A donor in a parabolic well and a perpendicular magnetic field

The confinement has ω_z = 1, and B = 0.2 lies along z. In effective atomic units and without spin, H = ½(p + A)² + ½z² − 1/r, with A = (−0.1y, 0.1x, 0). Enclose E, the lowest level with L_z = m = −2 and odd parity under z → −z, in the 3D continuum.

Bounds, including intermediate ones, are rounded outwards (lower ones down, upper ones up). Gaps and percentages come from the printed numbers.

In this sector H = H₀ − 1/r with H₀ = ½p² + 0.005ρ² + ½z² − 0.2, where ρ² = x² + y². Its transverse frequency is 0.1. Its spectrum in the sector starts at E₀ = 3·0.1 + 1.5·1 − 0.2 = 1.6.

Dropping the harmonic terms leaves the Coulomb level n = 4, so E ≥ −1/32 − 0.2. By the diamagnetic inequality in the half-space z > 0, 0.17(p + A)² − 1/r ≥ −0.125/0.34. The rest of H is at least 1.2846, so E ≥ 0.9169. The tangent 0.005ρ² ≥ 0.1833 − 1.68/ρ² turns |m| = 2 into 0.8 and n into 2.8, so dropping the well in z, E ≥ −0.0805. Giving 0.085p² to the attraction puts its level n = 4 at −0.03125/0.17. Then H₀ − 0.085p² starts at 1.8·√0.83 − 0.2 ≥ 1.4398. Together, E ≥ 1.2559. From above, the trial function r³ e^(−λr) with nℓ = 4f has ⟨H⟩ = 0.5λ² − 0.25λ − 0.2 + 3.825/λ², and λ = 1.7 gives E ≤ 2.1436.

To prove E ≥ ε, show that H − ε has no negative eigenvalue. For a share t of the kinetic energy, write H − ε = [t(p² + λ²)/2 − 1/r] + W. The bracket is diagonal in the Sturmians, which are Coulomb functions with the common exponent λ and ⟨1/r⟩ = 1. Its entries are tλn − 1, with n = radial nodes + ℓ + 1, so only the first few are negative. If W ≥ 0, then W ≥ WP(PWP)⁻¹PW for any projector P (Aronszajn), and with P on a few Sturmians that leaves a finite matrix. For one function φ, with w = ⟨s, Wφ⟩ on each Sturmian s, the determinant changes sign, so that one negative eigenvalue is lifted, if ⟨φ, Wφ⟩ + Σw²/(tλn − 1) < 0. Sturmians left out of a table have w = 0.

Take t = 0.103, λ = 2 and ε = 1.298. Then H₀ − 0.0515p² starts at 1.8·√0.897 − 0.2 ≥ 1.5047. That is at least ε + tλ²/2 = 1.504, so W ≥ 0. For the single Sturmian φ with nℓ = 4f,
  Wφ = [7.176/r − 3.498 + 0.005ρ² + ½z²]φ.
The table has each operator's element between s and φ at λ = 1. By scaling, w is their sum with the weights −3.498/2 = −1.749, 0.005/2³ = 0.000625 and 0.5/2³ = 0.0625, plus 7.176 for s = φ.
s (nℓ) | overlap | ρ² | z² | w | tλn − 1 | w²/(tλn − 1)
4f | 4 | 60 | 30 | 2.0925 | −0.176 | −24.878
5f | −√2 | −45√2 | −45√2/2 | 0.44495 | 0.03 | 6.5994
6f | 0 | 30 | 15 | 0.95625 | 0.236 | 3.8746
6h | 0 | −12√5 | 12√5 | 1.6603 | 0.236 | 11.680
7f | 0 | −√30 | −√30/2 | −0.17459 | 0.442 | 0.068963
7h | 0 | 2√15 | −2√15 | −0.47928 | 0.442 | 0.51970
The last column and ⟨φ, Wφ⟩ = 2.0925 add up to −0.043 < 0. That lifts the bracket's only negative entry, so E ≥ 1.298.

Now P takes all Sturmians with n ≤ N. The upper bound is Rayleigh–Ritz's in the same shells, with its own λ, and both are checked in interval arithmetic.
N | functions | λ | t | lower | upper | gap/binding | seconds, given λ
4 | 1 | 1.9 | 0.11 | 1.299 | 2.15 | 3.9 | 0.009
5 | 2 | 1.5 | 0.14 | 1.311 | 2.06 | 3.4 | 0.009
6 | 4 | 2 | 0.091 | 1.334 | 1.69 | 1.6 | 0.01
8 | 9 | 2 | 0.085 | 1.349 | 1.52 | 0.78 | 0.01
10 | 16 | 2.5 | 0.058 | 1.365 | 1.449 | 0.38 | 0.01
13 | 30 | 2.5 | 0.056 | 1.3727 | 1.410 | 0.17 | 0.01
17 | 56 | 2.5 | 0.0549 | 1.3783 | 1.3853 | 0.032 | 0.02
23 | 110 | 3 | 0.04078 | 1.379403 | 1.37981 | 0.0018 | 0.07
31 | 210 | 3 | 0.04076 | 1.3794865 | 1.3794966 | 4.6e-5 | 0.3
43 | 420 | 4 | 0.02476 | 1.37949239 | 1.37949253 | 6.3e-7 | 1
The binding energy obeys 0.22050747 ≤ E₀ − E ≤ 0.22050761, and relative gaps use its lower end. The earlier lower bounds fall short of the best upper one by 730% (free atom), 210% (diamagnetic inequality), 662% (tangent), 56% (shared kinetic energy) and 37% (one-function projection). For a host like InP (mass 0.08, permittivity 12.5) the energy unit is 13.9 meV, so this level lies about 3.07 meV below E₀ at 1.93 T.

Keeping only the lowest angular momenta, at N = 31 and the same λ, with t searched afresh:
max ℓ | its weight in ψ at N = 43 (uncertified) | lower | upper
3 | 0.4223 | 1.26 | 2.03
5 | 0.3127 | 1.329 | 1.66
7 | 0.1581 | 1.354 | 1.51
9 | 0.0672 | 1.365 | 1.442
11 | 0.0258 | 1.3727 | 1.409

The best Ritz function's moments (uncertified), with the first trial's in brackets, are ⟨1/r⟩ ≈ 0.242 (0.425), ⟨ρ²⟩ ≈ 21.3 (5.19) and ⟨z²⟩ ≈ 1.49 (2.60).

Other levels, bounded the same way:
sector | level | lower | upper | level − E ≥ | ≤
m = 0, even in z | 1 | −0.23872 | −0.23869 | −1.61822 | −1.61818
m = 0, odd in z | 1 | 1.08205 | 1.08206 | −0.29745 | −0.29743
m = −1, even in z | 1 | 0.25991 | 0.25993 | −1.11959 | −1.11956

The sector's lowest level of H + gρ² is concave in g, and its slope is the mean ⟨ρ²⟩. So the chords between lower bounds at ±g and E ≤ 1.37949253 enclose that mean.
g | lower at g | lower at −g | mean ≥ | ≤
0.002 | 1.41924619 | 1.33295165 | 19.8 | 23.3
0.0001 | 1.38161191 | 1.37735646 | 21.19 | 21.37
0.00002 | 1.37991754 | 1.37906647 | 21.250 | 21.303
The magnetic moment is −dE/dB = 1 − 0.05⟨ρ²⟩, so it lies between −0.0652 and −0.0625.